Weighted clusters for the spin-1 XXZ model on a modulated diamond lattice, J = (1, 0.5, 0.3), Δ = 1.5

Spins 1 sit on an infinite diamond lattice with a periodic pattern of couplings. Its 3D cell has eight sites (A1 to A4, B, C, D1, D2), and B(0,0,−1) is B shifted by (0,0,−1) cells. Each cell's 16 bonds form three symmetry classes:
class 1, J₁ = 1: A1–B(0,0,−1), A2–B, A3–B, A4–B (making four-arm stars)
class 2, J₂ = 0.5: A1–C(−1,0,−1), A2–C(−1,−1,0), A3–C(0,−1,0), A4–C (making four-arm stars)
class 3, J₃ = 0.3: A1–D1, A1–D2, A2–D1, A2–D2(−1,0,0), A3–D1(1,0,1), A3–D2(0,−1,1), A4–D1(0,1,0), A4–D2 (making sheets)
H = Σ J (SˣᵢSˣⱼ + SʸᵢSʸⱼ + Δ SᶻᵢSᶻⱼ) counts each bond once, with Δ = 1.5 and ħ = 1. Bound the ground-state energy per site, e.

Bounds are rounded outwards (lower ones down, upper ones up), and the levels in the term-by-term sum down. Gaps and percentages come from the printed numbers.

Let t₁, t₂, t₃ be the means of ⟨SˣSˣ + SʸSʸ⟩ over each class and z₁, z₂, z₃ those of ⟨SᶻSᶻ⟩ over each class. Then e = 0.5 t₁ + 0.25 t₂ + 0.3 t₃ + 0.75 z₁ + 0.375 z₂ + 0.45 z₃. One bond splits by its total Sᶻ, with levels −0.75 ± √2.5625, −1.5, −1, 1, 1.5 in class 1; −0.375 ± √0.640625, −0.75, −0.5, 0.5, 0.75 in class 2; −0.225 ± √0.230625, −0.45, −0.3, 0.3, 0.45 in class 3. Term by term, e ≥ −(1/2) × 2.3508 − (1/2) × 1.1754 − 0.7053 = −2.4684.

Any state bounds e from above. These repeat a unit along the given cell vectors, perhaps with commuting or disjoint gates on top, so that interval arithmetic can evaluate them on the infinite lattice.
optimized unit | repeated by | e ≤
eight unentangled spins | (1,0,0) (0,1,0) (0,0,1) | −1.575 + 10⁻⁶
eight spins with 16 commuting gates exp(−iθSᶻSᶻ), one a bond, in local axes | (1,0,0) (0,1,0) (0,0,1) | −1.6791
one 10-site and one 6-site cluster | (1,0,1) (1,−1,0) (0,1,−1) | −1.6517
one 9-site and one 7-site cluster joined by five 3-site gates | (1,0,0) (1,−1,1) (0,1,1) | −1.6701

For Anderson's cluster bound, spread one cell's total couplings, 4 for t₁, 2 for t₂, 2.4 for t₃, 6 for z₁, 3 for z₂ and 3.6 for z₃, over the matching terms in a cluster, to make an operator W. Averaged over its symmetry copies, ⟨W⟩ = 8e in the ground state, so e ≥ λ/8 for its lowest eigenvalue λ. The weights can be tuned, and other terms added with weights that cancel over equivalent places, since neither changes that average. These are four of 26 clusters tried with tuned weights, each the best trade-off of bound and simplicity in its size range, except III, picked as a weaker contrast:
I, A1 with its four neighbours and one further site: A1, B(0,0,−1), C(−1,0,−1), A3(0,0,−1), D1, D2
II, A1 with its four neighbours and two further sites: A1, B(0,0,−1), C(−1,0,−1), D1, D2, A2(0,0,−1), A4(0,0,−1)
III, a class-2 bond with four of its six neighbours and one further site: A1, C(−1,0,−1), A3(−1,1,−1), B(0,0,−1), B(−1,1,−1), D1, D2
IV, A1 with its four neighbours and four further sites: A1, B(0,0,−1), C(−1,0,−1), D1, D2, A2(0,0,−1), A4(0,0,−1), A2(0,1,−1), A4(−1,0,−1)

The table has certified lower bounds on e, with the number of free weights in brackets. The gap is from a row's best bound to the best trial state's energy, relative to that energy's magnitude, 1.6791.
cluster | sites | bonds by class | equal weights | tuned weights | added one- and two-site terms | added three-site terms | gap | seconds
I | 6 | 2+1+2 | −1.7966 | −1.7597 (2) | −1.7595 (4) | −1.7593 (6) | 4.8% | 0.4
II | 7 | 3+1+2 | −1.7724 | −1.7337 (2) | −1.7337 (4) | −1.7333 (6) | 3.2% | 0.6
III | 7 | 2+2+2 | −1.8334 | −1.7972 (4) | −1.7968 (14) | −1.7968 (46) | 7.0% | 1
IV | 9 | 3+3+2 | −1.7749 | −1.7202 (4) | −1.7198 (11) | not run | 2.4% | 9
On IV, tuned weights close 57% of the gap from −1.7749 and added one- and two-site terms 0.42%. The 6 sites of I beat the 7 of III by 0.0375.

Number the sites of IV from 1 to 9. Each row's terms share its weight evenly.
for | terms | equal weight | mean in a ground state of that W | tuned weight
t₁ | 1–2 | 4/3 | −0.276 | 2.1
t₁ | 2–6, 2–7 | 8/3 | −0.471 | 1.9
t₂ | 1–3 | 2/3 | −0.174 | 1.4
t₂ | 3–8, 3–9 | 4/3 | −0.468 | 0.6
t₃ | 1–4, 1–5 | 2.4 | −0.398 | 2.4
z₁ | 1–2 | 2 | −0.798 | 5.6
z₁ | 2–6, 2–7 | 4 | −0.873 | 0.4
z₂ | 1–3 | 1 | −0.795 | 2.9
z₂ | 3–8, 3–9 | 2 | −0.886 | 0.1
z₃ | 1–4, 1–5 | 3.6 | −0.896 | 3.6
Equal weights let t₁ be −0.471 on 2–6 but −0.276 on the equivalent 1–2. Tuning gives these two terms the weights 0.95 and 2.1, and both means become −0.366 in a mixture of the tuned W's lowest states. For total Sᶻ = 0, 1, 2, 3, 4, W's lowest levels are −13.7656, −13.7610, −13.6954, −13.6110, −13.4881, and no other sector goes below the least of them. With these rounded weights, interval Cholesky factorization proves W ≥ −13.7657, so e ≥ −1.7208. The table's −1.7202 comes from a separate certificate, with the weights tuned to seven decimals.

The best lower bound is the table's entry for IV with added one- and two-site terms, whose certificate isn't printed. So −1.7198 ≤ e ≤ −1.6791, which is 0.1041 to 0.1448 below the unentangled state's −1.575. Quantum Monte Carlo on 1152 sites at temperature 1/20 gives an uncertified −1.6858 ± 0.0004, 84% of the way from the lower bound to the upper.
uncertified mean | optimum of cluster IV | best trial state | difference × coefficient in e
t₁ | −0.3624 | −0.2376 | 0.0624
t₂ | −0.2575 | −0.1732 | 0.0211
t₃ | −0.2235 | −0.1268 | 0.0290
z₁ | −0.8732 | −0.9251 | −0.0389
z₂ | −0.8986 | −0.9459 | −0.0177
z₃ | −0.9228 | −0.9566 | −0.0152
The last column adds up to 0.0407, which is cluster IV's gap.

Retuning cluster II, without added terms, at other values of Δ gives these bounds, beside some of its uncertified means:
Δ | e ≥ | z₁ | z₂ | z₃
0 | −1.1506 | −0.12 | −0.14 | −0.09
0.5 | −1.2222 | −0.18 | −0.18 | −0.11
1 | −1.3352 | −0.44 | −0.45 | −0.37
2 | −2.2156 | −0.93 | −0.96 | −0.95
2.5 | −2.7164 | −0.95 | −0.97 | −0.97
3.5 | −3.7397 | −0.98 | −0.99 | −0.99
Used as a trial state at another Δ, the original ground state has energy e + (0.5 z₁ + 0.25 z₂ + 0.3 z₃)(Δ − 1.5), which can't be below that row's bound. Since e ≤ −1.6791, Δ = 3.5 gives 0.5 z₁ + 0.25 z₂ + 0.3 z₃ ≥ (−3.7397 + 1.6791)/2 ≥ −1.031 and Δ = 1 gives 0.5 z₁ + 0.25 z₂ + 0.3 z₃ ≤ (−1.3352 + 1.6791)/(−0.5) ≤ −0.687.